³⁴Cl in the d5/2–s1/2–d3/2 shell model with a surface delta force, spin 0

³⁴Cl is modelled as nine protons and nine neutrons outside an inert ¹⁶O core, in the finite basis of the orbits 0d5/2, 1s1/2 and 0d3/2 at ε = 0, 0.9 and 5.1 MeV. They interact only through the surface delta force −4πA δ(Ω₁₂), with all radial integrals set to 1 and A = 0.8 MeV for pairs of isospin 0 and 0.7 MeV for isospin 1. Bound E, the lowest of the 287 levels with spin I = 0.

Bounds are rounded outwards (lower ones down, upper ones up). Gaps come from the printed numbers, and each set of other percentages is rounded to sum to 100%, counting any unlisted rest.

Diagonal elements of the interaction V, in MeV:
d5/2–d5/2, J = 0…5: −2.10, −1.30, −0.48, −0.73, −0.20, −1.14
d5/2–s1/2, J = 2, 3: −0.64, −1.60 (T = 0) and −0.84, 0 (T = 1)
d5/2–d3/2, J = 1…4: −2.88, −1.14, −0.59, −1.14 (T = 0) and 0, −0.24, 0, −0.80 (T = 1)
s1/2–s1/2, J = 0, 1: −0.70, −0.80
s1/2–d3/2, J = 1, 2: −1.60, −0.96 (T = 0) and 0, −0.56 (T = 1)
d3/2–d3/2, J = 0…3: −1.40, −0.96, −0.28, −0.96
Between J = 0 pairs in d5/2, s1/2, d3/2, V ≈ [−2.10, −1.21, −1.71; −1.21, −0.70, −0.99; −1.71, −0.99, −1.40].

Average over all determinants of protons (d5/2)⁶ (s1/2)² (d3/2)¹, neutrons (d5/2)⁶ (s1/2)² (d3/2)¹. Pair counts times means of the unrounded V, isospin 0 then 1, are 21·(−1.02857) + 45·(−0.42000) for d5/2–d5/2, 12·(−1.20000) + 36·(−0.35000) for d5/2–s1/2, 6·(−1.20000) + 18·(−0.35000) for d5/2–d3/2, 3·(−0.80000) + 3·(−0.70000) for s1/2–s1/2, 2·(−1.20000) + 6·(−0.35000) for s1/2–d3/2 and (5/8)·(−0.96000) + (3/8)·(−0.46667) for d3/2–d3/2. With Σε = 13.8, this centroid, taken without regard to spin, is −76.97.

H is the sum over 153 pairs of V + (ε₁ + ε₂)/17, whose lowest eigenvalues, with their (J, T), are at least −4.588 (1, 0), −4.000 (0, 1), −2.666 (3, 0), −2.488 (2, 0), −2.371 (1, 0), −2.216 (2, 1), −1.143 (5, 0) and −0.843 (4, 0). So E ≥ 153·(−4.588) ≥ −701.97. By Yang's bound one pair state holds at most 18·8/(2·24) = 3 pairs, so filling the multiplets gives E ≥ 9·(−4.588) + 9·(−4.000) + 21·(−2.666) + 15·(−2.488) + 9·(−2.371) + 45·(−2.216) + 33·(−1.143) + 12·(−0.843) ≥ −339.50.

Minimizing ⟨H⟩ over two-body density matrices that obey necessary conditions gives a lower bound. Coupled to good angular momentum, the matrix has 63 entries, with ⟨I²⟩ = 0. D, Q and G require ⟨O†O⟩ ≥ 0 for O = aa, a†a† and a†a, and T1 and T2 require ⟨O†O + OO†⟩ ≥ 0 for a†a†a† and a†a†a, in blocks labelled by the rank and isospin of O. Where a row's optimum clearly violates a block not yet imposed, one is named.
conditions | blocks, largest size | E ≥ | gap | violated eigenvalue | time
D | 10, 5 | −507.57 | 12528% | G(0, 1): −16 | 30 ms
DQ | 20, 5 | −101.85 | 630% | G(0, 1): −1.1 | 40 ms
DG | 22, 8 | −85.79 | 159% | Q(0, 1): −0.20 | 0.1 s
DQG | 32, 8 | −84.40 | 118% | T2(3/2, 1/2): −0.074 | 0.1 s
+T1 | 45, 22 | −84.40 | 118% | T2(3/2, 1/2): −0.074 | 0.3 s
+T2 | 60, 66 | −82.77 | 70% | – | 1 s
From above, diagonalization (6,116 states, 1 s) gives −80.38. So −82.77 ≤ E ≤ −80.38 MeV, with the lower bound from the +T2 row, whose own certificate isn't printed. Gaps to that upper bound are shares of 3.41 MeV, the trial state's gain below the centroid.

In the trial state, the DQG certificate's squares make up its gap of 4.02 MeV (G 88%, Q 12%). Of its 12 G blocks, these matter most. Listed, from unrounded values, are the lowest eigenvalue at the DQ optimum, the MeV lost if the block is dropped, its squares' value in the trial state, and the main transitions in its leading square (where that is well determined).
block | eigenvalue | loss | value | transitions
(0, 1) | −1.08 | 3.9 | 1.23 | 56% d5/2→d5/2, 27% d3/2→d3/2, 17% s1/2→s1/2
(1, 0) | −0.53 | 2.4 | 0.16 | –
(1, 1) | −0.51 | 1.3 | 1.23 | 46% d3/2→d5/2, 25% d5/2→d5/2, 14% s1/2→s1/2
(2, 0) | −0.77 | 0.97 | 0.33 | 36% d3/2→d5/2, 28% d3/2→s1/2, 12% s1/2→d5/2
(3, 0) | −0.52 | 0.53 | 0.23 | 52% d5/2→d5/2, 30% d3/2→d5/2, 10% d3/2→d3/2
(2, 1) | −0.79 | 0.42 | 0.34 | 32% s1/2→d5/2, 28% d3/2→d5/2, 23% d3/2→s1/2

The orbits' occupations (uncertified), and the number of pairs in the fullest J = 0 isotriplet:
optimum | d5/2 | s1/2 | d3/2 | pairs
DQ | 8.97 | 2.90 | 6.13 | 1.59
DQG | 10.87 | 3.45 | 3.68 | 3.52
+T1 | 10.87 | 3.45 | 3.68 | 3.52
+T2 | 11.21 | 3.54 | 3.25 | 3.29
diagonalization | 11.54 | 3.72 | 2.74 | 3.13

The lowest level of each of these spins, with the same H, has these two lower bounds and upper bound:
I | DQG | +T2 | E ≤
0 | −84.40 | −82.77 | −80.38
1 | −84.19 | −82.81 | −79.54
2 | −83.70 | −82.24 | −78.49
3 | −82.93 | −81.37 | −79.27
4 | −81.87 | −80.16 | −76.21
5 | −80.52 | −78.61 | −75.79
6 | −78.86 | −76.70 | −73.43
These figures can't order I = 1, 2 or 3 against I = 0. Above the I = 0 level, I = 4 lies at 0.22 to 6.56, I = 5 lies at 1.77 to 6.98 and I = 6 lies at 3.68 to 9.34 MeV.